Three lower bounds compared for a quadratic-plus-quartic potential in two dimensions

(a) A particle in two dimensions has H = −∇² + V with V = 2r⁴ − r² (ħ²/2m = 1). E₀ is its lowest energy with angular momentum ℓ = 1. Bound E₀ by a solvable potential, by a factorization and by Temple's inequality.
(b) As in (a), with V = 9r⁴ − r².

Bounds are rounded outwards (lower ones down, upper ones up), and energy variances are rounded up. Gaps, percentages and ratios of misses come from the rounded numbers as printed.

(a) Writing ψ = re^(iθ)f(r) makes f a radial function in 4 dimensions, with ∇²f = f″ + 3f′/r and weight r³.

The harmonic potential V₀ = 4r² has levels eₙ = 2(4n + 4). Since
  V − V₀ + 25/8 = 2r⁴ − 5r² + 25/8 = 2(r² − 5/4)² ≥ 0
min–max gives E₀ ≥ 8 − 25/8 = 39/8.

For real W(r), integrating ‖f′ + Wf‖² by parts gives H = A†A + U, with A = d/dr + W and U = V + div W − W², where div W = W′ + 3W/r (it is enough to treat f that vanish near r = 0). As A†A ≥ 0, E₀ ≥ inf U, and a number lies under U if the difference can be written with no negative term. With W = br² + a, U = (2 − b²)r⁴ − (2ab + 1)r² + 5br − a² + 3a/r, and inf U is largest near a = 0.613 and b = 1.36. For W = 27r²/20 + 13/20,
  div W = 27r/4 + 39/(20r) and W² = 729r⁴/400 + 351r²/200 + 169/400
  U = 71r⁴/400 − 551r²/200 + 27r/4 − 169/400 + 39/(20r)
  r(U − 57/10) = 71r⁵/400 − 551r³/200 + 27r²/4 − 2449r/400 + 39/20 = (r − 1)²[(r − 3/2)²(71r/400 + 4943/5760) + (169/5760)(r − 21/26)²] ≥ 0
so E₀ ≥ 57/10 = 5.7.

Let E₁ be the next level in this sector. The harmonic potential V₀ = 25r²/4 has levels eₙ = (5/2)(4n + 4). Since
  V − V₀ + 33/5 = 2r⁴ − 29r²/4 + 33/5 = 2(r² − 29/16)² + 19/640 ≥ 0
min–max gives E₁ ≥ 20 − 33/5 = 67/5. If E₁ ≥ ρ, then (H − E₀)(H − ρ) ≥ 0, so a state of mean energy η < ρ and variance σ² gives Temple's bounds η − σ²/(ρ − η) ≤ E₀ ≤ η.

For f = (1 + 3r²/4)φ with φ = e^(−3r²/2), (H − 6)f = (3r⁶/2 − 11r⁴/2 + 7r²/2)φ. Averaging over the normalized φ², ⟨rⁿ⁺²⟩/⟨rⁿ⟩ = (n + 4)/6, so ⟨r²⟩ = 2/3, ⟨r⁴⟩ = 2/3, ⟨r⁶⟩ = 8/9, ⟨r⁸⟩ = 40/27, ⟨r¹⁰⟩ = 80/27 and ⟨r¹²⟩ = 560/81. Then
  ‖f‖² = ⟨9r⁴/16 + 3r²/2 + 1⟩ = 3/8 + 1 + 1 = 19/8
  (f, (H − 6)f) = ⟨9r⁸/8 − 21r⁶/8 − 23r⁴/8 + 7r²/2⟩ = 5/3 − 7/3 − 23/12 + 7/3 = −1/4
  ‖(H − 6)f‖² = ⟨9r¹²/4 − 33r¹⁰/2 + 163r⁸/4 − 77r⁶/2 + 49r⁴/4⟩ = 140/9 − 440/9 + 1630/27 − 308/9 + 49/6 = 53/54
so η = 6 + (−1/4)/(19/8) = 112/19 and σ² = (53/54)/(19/8) − (2/19)² = 3920/9747. Thus E₀ ≥ 112/19 − (3920/9747)/(67/5 − 112/19) > 5.841.

So 5.841 ≤ E₀ ≤ 5.895, a gap of 0.90% of the height above the bottom of the well (5.99). Numerically (uncertified) E₀ ≈ 5.8693. On the same scale the lower bounds 4.875, 5.700 and 5.841 miss it by 17%, 2.8% and 0.47%, and the upper by 0.43%. Here Temple's inequality comes 0.1693/0.0283 ≈ 6.0 times closer than the factorization.

(b) The harmonic potential V₀ = 9r² has levels eₙ = 3(4n + 4). Since
  V − V₀ + 25/9 = 9r⁴ − 10r² + 25/9 = 9(r² − 5/9)² ≥ 0
min–max gives E₀ ≥ 12 − 25/9 = 83/9.

With W = br² + a, U = (9 − b²)r⁴ − (2ab + 1)r² + 5br − a² + 3a/r, and inf U is largest near a = 0.930 and b = 2.93. For W = 29r²/10 + 19/20,
  div W = 29r/2 + 57/(20r) and W² = 841r⁴/100 + 551r²/100 + 361/400
  U = 59r⁴/100 − 651r²/100 + 29r/2 − 361/400 + 57/(20r)
  r(U − 51/5) = 59r⁵/100 − 651r³/100 + 29r²/2 − 4441r/400 + 57/20 = (r − 2/3)²[(r − 3/2)²(59r/100 + 767/300) + 959r/1600 + 33/50] + 19r³/960 + 217r²/2700 ≥ 0
so E₀ ≥ 51/5 = 10.2.

The harmonic potential V₀ = 16r² has levels eₙ = 4(4n + 4). Since
  V − V₀ + 65/8 = 9r⁴ − 17r² + 65/8 = 9(r² − 17/18)² + 7/72 ≥ 0
min–max gives E₁ ≥ 32 − 65/8 = 191/8.

For f = (1 + 5r²/4)φ with φ = e^(−5r²/2), (H − 11)f = (45r⁶/4 − 47r⁴/2 + 41r²/4 − 1)φ. Averaging over the normalized φ², ⟨rⁿ⁺²⟩/⟨rⁿ⟩ = (n + 4)/10, so ⟨r²⟩ = 2/5, ⟨r⁴⟩ = 6/25, ⟨r⁶⟩ = 24/125, ⟨r⁸⟩ = 24/125, ⟨r¹⁰⟩ = 144/625 and ⟨r¹²⟩ = 1008/3125. Then
  ‖f‖² = ⟨25r⁴/16 + 5r²/2 + 1⟩ = 3/8 + 1 + 1 = 19/8
  (f, (H − 11)f) = ⟨225r⁸/16 − 145r⁶/8 − 171r⁴/16 + 9r² − 1⟩ = 27/10 − 87/25 − 513/200 + 18/5 − 1 = −149/200
  ‖(H − 11)f‖² = ⟨2025r¹²/16 − 2115r¹⁰/4 + 6263r⁸/8 − 2017r⁶/4 + 2433r⁴/16 − 41r²/2 + 1⟩ = 5103/125 − 15228/125 + 18789/125 − 12102/125 + 7299/200 − 41/5 + 1 = 1791/1000
so η = 11 + (−149/200)/(19/8) = 5076/475 and σ² = (1791/1000)/(19/8) − (149/475)² < 0.656. Thus E₀ ≥ 5076/475 − 0.656/(191/8 − 5076/475) > 10.636.

So 10.636 ≤ E₀ ≤ 10.687, a gap of 0.48% of the height above the bottom of the well (10.7). Numerically (uncertified) E₀ ≈ 10.6718. On the same scale the lower bounds 9.222, 10.200 and 10.636 miss it by 14%, 4.4% and 0.33%, and the upper by 0.14%. Here Temple's inequality comes 0.4718/0.0358 ≈ 13 times closer than the factorization.